The one-dimensional soft-Coulomb model of [H–He–H–H]⁺

Four electrons on a continuous line repel by w(r) = 1/√(r² + 2.25), in atomic units. Fixed nuclei of charges 1, 2, 1 and 1 at x = −4.75, −0.75, 3.25 and 4.75 attract each with v(x) = −1/√((x + 4.75)² + 2.25) − 2/√((x + 0.75)² + 2.25) − 1/√((x − 3.25)² + 2.25) − 1/√((x − 4.75)² + 2.25). E is the lowest singlet, and E′ the lowest triplet. Nuclear repulsion is not included.

Bounds, including those on v, orbital energies and Onsager's cost, are rounded outwards (lower ones down, upper ones up). Gaps and the percentage recovered come from the printed numbers.

Cutting the line at ±15 with Neumann conditions can only lower E, and v ≥ −0.358 outside. With one, two, three or four electrons out there, their repulsion dropped and the rest bounded as below, the energy is at least −4.026 − 0.358 = −4.384, −3.056 − 2 × 0.358 = −3.772, −1.728 − 3 × 0.358 = −2.802 or −4 × 0.358 = −1.432. So a lower bound for |x| < 15 holds on the whole line, up to −4.384.

At the nuclei, v(−4.75) = −2/3 − 2/√18.25 − 1/√66.25 − 1/√92.5 = −1.362, v(−0.75) = −1/√18.25 − 4/3 − 1/√18.25 − 1/√32.5 = −1.977, v(3.25) = −1/√66.25 − 2/√18.25 − 2/3 − 1/√4.5 = −1.729 and v(4.75) = −1/√92.5 − 2/√32.5 − 1/√4.5 − 2/3 = −1.593. Inside the cuts, orbitals 1 to 6 have energies of at least −1.728, −1.538, −1.316, −1.145, −0.954, −0.767. Dropping w gives E ≥ −2 × 1.728 − 2 × 1.538 = −6.532.

Onsager: w is positive definite, so the four electrons with countercharges 0.7, 1.4, 0.9 and 0.6 at −4.75, −0.75, 3.25 and 4.75 have energy ≥ 0, self-terms included. In place of their repulsion, v becomes −0.3/√((x + 4.75)² + 2.25) − 0.6/√((x + 0.75)² + 2.25) − 0.1/√((x − 3.25)² + 2.25) − 0.4/√((x − 4.75)² + 2.25), at a cost of ½(4 + 0.7² + 1.4² + 0.9² + 0.6²)w(0) + 0.54w(1.5) + 2.24w(4) + 0.84w(5.5) + 0.63w(8) + 0.42w(9.5) ≤ 3.588. The new levels inside the cuts give E ≥ −2 × 0.451 − 2 × 0.351 − 3.588 = −5.192, recovering 72% of w's effect (about 1.87).

A preliminary trial state gives E ≤ −4.65. Bazley's inequality w ≥ P[P(w + c)⁻¹P]⁻¹P − c holds for any projection P and shift c > 0. If P keeps the orbital products with energy under the cutoff −4.65 + 6c, all others stay at or above −4.65, and a finite matrix gives the bound. Projected singly, the pairs in the orbitals (1,1,2,2), even or odd under exchange, would trade means for harmonic means:
pair | number | ⟨w⟩ | 1/⟨1/(w + 0.05)⟩ − 0.05
(1,1) even | 1 | 0.484 | 0.435
(1,2) odd | 3 | 0.318 − 0.056 ≈ 0.262 | 0.238
(1,2) even | 1 | 0.318 + 0.056 ≈ 0.374 | 0.311
(2,2) even | 1 | 0.424 | 0.340
First order is about −6.532 + 0.484 + 3 × 0.262 + 0.374 + 0.424 ≈ −4.464. The cutoff −4.35 keeps 281 singlets and gives −4.660. The best trial state's main configurations in the first eight orbitals have these uncertified weights.
orbitals | energy | in that matrix's lowest state | in the best trial state
(1,1,2,2) | −2 × 1.728 − 2 × 1.538 = −6.532 | 0.5423 | 0.5390
(1,1,2,4) | −2 × 1.728 − 1.538 − 1.145 = −6.139 | 0.1879 | 0.1882
(1,2,2,3) | −1.728 − 2 × 1.538 − 1.316 = −6.120 | 0.1610 | 0.1610
(1,2,2,4) | −1.728 − 2 × 1.538 − 1.145 = −5.949 | 0.0209 | 0.0214
(1,1,3,3) | −2 × 1.728 − 2 × 1.316 = −6.088 | 0.0191 | 0.0193
(1,1,2,6) | −2 × 1.728 − 1.538 − 0.767 = −5.761 | 0.0139 | 0.0140
(1,2,3,4) | −1.728 − 1.538 − 1.316 − 1.145 = −5.727 | 0.0106 | 0.0105
all others | – | 0.0443 | 0.0466

Rayleigh–Ritz with walls at ±15 gives upper bounds, and gaps are relative to w's effect, 1.87.
c | cutoff | Neumann states | lower | upper | gap | time
0.05 | −4.35 | 281 | −4.6594 | −4.6570 | 0.13% | 0.12 s
0.2 | −3.45 | 1073 | −4.65799 | −4.65745 | 0.029% | 0.69 s
With fewer states, Neumann cuts at ±6 give −4.767 inside but only −5.508 outside, and walls there give −4.517. Neumann cuts at ±9 give −4.661 inside but only −4.692 outside, and walls there give −4.655. Altogether −4.65799 ≤ E ≤ −4.65745.

The same method encloses the other state.
state | bound without w (inside the cuts) | main orbitals and weight | lower | upper | minus E
lowest triplet | −6.310 | (1,1,2,3), 46% | −4.58810 | −4.58754 | [0.06935, 0.07045]

Moving the four nuclei gives:
spacings | nuclear repulsion | that plus E | E′ − E
3, 3, 0.5 | 2.6618 | [−2.61029, −2.60958] | [0.13142, 0.13344]
3.5, 3.5, 1 | 2.2893 | [−2.65419, −2.65326] | [0.09769, 0.10043]
4, 4, 1.5 | 1.985391 | [−2.67260, −2.67205] | [0.06935, 0.07045]
4.5, 4.5, 2 | 1.7428 | [−2.6697, −2.6684] | [0.0406, 0.0445]
5.5, 5.5, 3 | 1.3926 | [−2.6367, −2.6340] | [0.0019, 0.0075]
So along this path the total has a local minimum between (3.5, 3.5, 1) and (4.5, 4.5, 2).